SU(4) electrons at fillings 1/2, 4/5 and 11/10 of bilayer graphene's N = 2 Landau level, with Yukawa repulsion

Electrons with four degenerate flavours on the infinite plane are confined to bilayer graphene's N = 2 Landau level, with ν particles per flux quantum. Lengths are in magnetic lengths ℓ, and energies in e²/ℓ. The pair potential is v(r) = exp(−1.5r)/r, with transform v̂(k) = 2π/√(k² + 2.25). The level's form factor is F = 1 − (1/2)x + (1/16)x², with x = k². We bound ε, the least interaction energy per particle less the uniform mean field, over all flavour states, in this projected model.

Bounds are rounded outwards: lower ones and their terms down, and upper ones (the trial states' energies) up. Gaps and percentages come from the printed numbers.

The guiding centres Rⱼ have a structure factor s = ⟨|Σⱼ exp(ik·Rⱼ)|²⟩/N ≥ 0, averaged over angles and without the mean density's peak. Write x = k² and [f] = ∫s f exp(−x/2) dx. A particle has on average aₘ = 2ν − 2(−1)ᵐ + [Lₘ] ≥ 0 partners of relative angular momentum m, with Laguerre's Lₘ(x). Swapping a pair's flavours gives −(−1)ᵐ, so the SU(4) generators' structure factor, also nonnegative, has moments [Lₘ]′ = 15/2 − (5/4)aₘ for even m and −15/2 + (3/4)aₘ for odd m. With U = (1 − (1/2)x + (1/16)x²)² v̂/(4π), ε = ε₀ + [U]/2, where ε₀ = −½∫U exp(−x/2) dx = −0.11576, rounded down. Since s ≥ 0, any W ≤ U has [W] ≤ [U], and any Y ≥ 0 has [Y] ≥ 0. A certificate is a W whose moment the constraints bound from below. Interval arithmetic proves each inequality for all x > 0.

ν = 1/2.
W = 0.00146L₁ + 0.00464L₂ + 0.00459L₄ + 0.00207L₆ + 0.00101L₇ = 0.01377 − 0.04859x + 0.08444x²/2 − 0.09511x³/6 + 0.07099x⁴/24 − 0.03363x⁵/120 + 0.00914x⁶/720 − 0.00101x⁷/5040 ≤ U

x | 0.5 | 1 | 2.1 | 3.4 | 5.3 | 6.4 | 10 | 15
U | 0.1767 | 0.0878 | 0.0122 | 0.0001 | 0.0020 | 0.0220 | 0.7232 | 6.885
W | −0.0018 | −0.0058 | −0.0017 | 0.0001 | 0.0020 | 0.0143 | 0.1428 | 2.573

So [W] = 0.01766 − 0.02754ν + 0.00146a₁ + 0.00464a₂ + 0.00459a₄ + 0.00207a₆ + 0.00101a₇, and ε ≥ −0.11576 + 0.00194 = −0.11382.

ν = 4/5. No short certificate was found that gains much.

ν = 11/10. No short certificate was found that gains much.

Upper bounds come from Hartree–Fock states with full flavours and one partly filled. Uniform occupation f of a flavour gives its particles fε₀. Each crystal starts as named and is iterated towards self-consistency, which changes its pattern where marked. Three crystals that converged poorly are left out.

State | ν = 1/2 | ν = 4/5 | ν = 11/10
uniform occupation | −0.0578 | −0.0926 | −0.1062
stripes | −0.0843 (period 3.9) | −0.0996 (period 4.6) | −0.1079 (period 5.4)
triangular Wigner crystal | −0.0874 | −0.1020 (of holes) | −0.1082
triangular crystal of 2-particle bubbles | −0.0823 | −0.1007 (of holes, relaxed to a honeycomb) | –
triangular crystal of 3-particle bubbles | −0.0749 | – | –

Optimized lower bounds follow, first from the pair constraints up to a given m, and last with one group of them left out.

Constraints | ν = 1/2 | ν = 4/5 | ν = 11/10 | Time
s ≥ 0 alone | −0.1158 | −0.1158 | −0.1158 | –
m ≤ 1 | −0.1158 | −0.1158 | −0.1158 | 0.03 s
m ≤ 3 | −0.1158 | −0.1158 | −0.1158 | 0.03 s
m ≤ 5 | −0.1158 | −0.1158 | −0.1158 | 0.04 s
m ≤ 7 | −0.1139 | −0.1156 | −0.1158 | 0.1 s
m ≤ 11 | −0.1138 | −0.1155 | −0.1158 | 0.1 s
m ≤ 15 | −0.1138 | −0.1155 | −0.1158 | 0.2 s
m ≤ 19 | −0.1138 | −0.1155 | −0.1158 | 0.2 s
m ≤ 18 without aₘ ≥ 0 | −0.1158 | −0.1158 | −0.1158 | –
m ≤ 19 without the flavour channel | −0.1138 | −0.1155 | −0.1158 | –

With gaps relative to the best trial energy:
At ν = 1/2, −0.1138 ≤ ε ≤ −0.0874 (30%); at maximal polarization, the pair constraints of the one partly filled flavour give ε ≥ −0.1136.
At ν = 4/5, −0.1155 ≤ ε ≤ −0.1020 (13%); at maximal polarization, the pair constraints of the one partly filled flavour give ε ≥ −0.1031.
At ν = 11/10, −0.1158 ≤ ε ≤ −0.1082 (7.0%); at maximal polarization, the pair constraints of the one partly filled flavour give ε ≥ −0.1083.

The first amplitudes at the relaxations' optima are uncertified, and 0 means under 0.0005. They're left out for ν = 11/10.

m | 0 | 1 | 2 | 3 | 4 | 5 | 6 | 7
pseudopotential Vₘ | 0.144 | 0.0829 | 0.0552 | 0.0174 | 0.0216 | 0.00651 | 0.00281 | 0.00137
ν = 1/2: aₘ with pair constraints | 0.08 | 0 | 0 | 4.75 | 0 | 1.53 | 0 | 0
in the best trial state | 0 | 1.17 | 0 | 2.58 | 0 | 1.99 | 0 | 1.50
ν = 4/5: aₘ with pair constraints | 0.02 | 2.40 | 0 | 4.43 | 0 | 3.00 | 0 | 0.94
in the best trial state | 0 | 3.00 | 0 | 3.04 | 0 | 3.18 | 0 | 3.34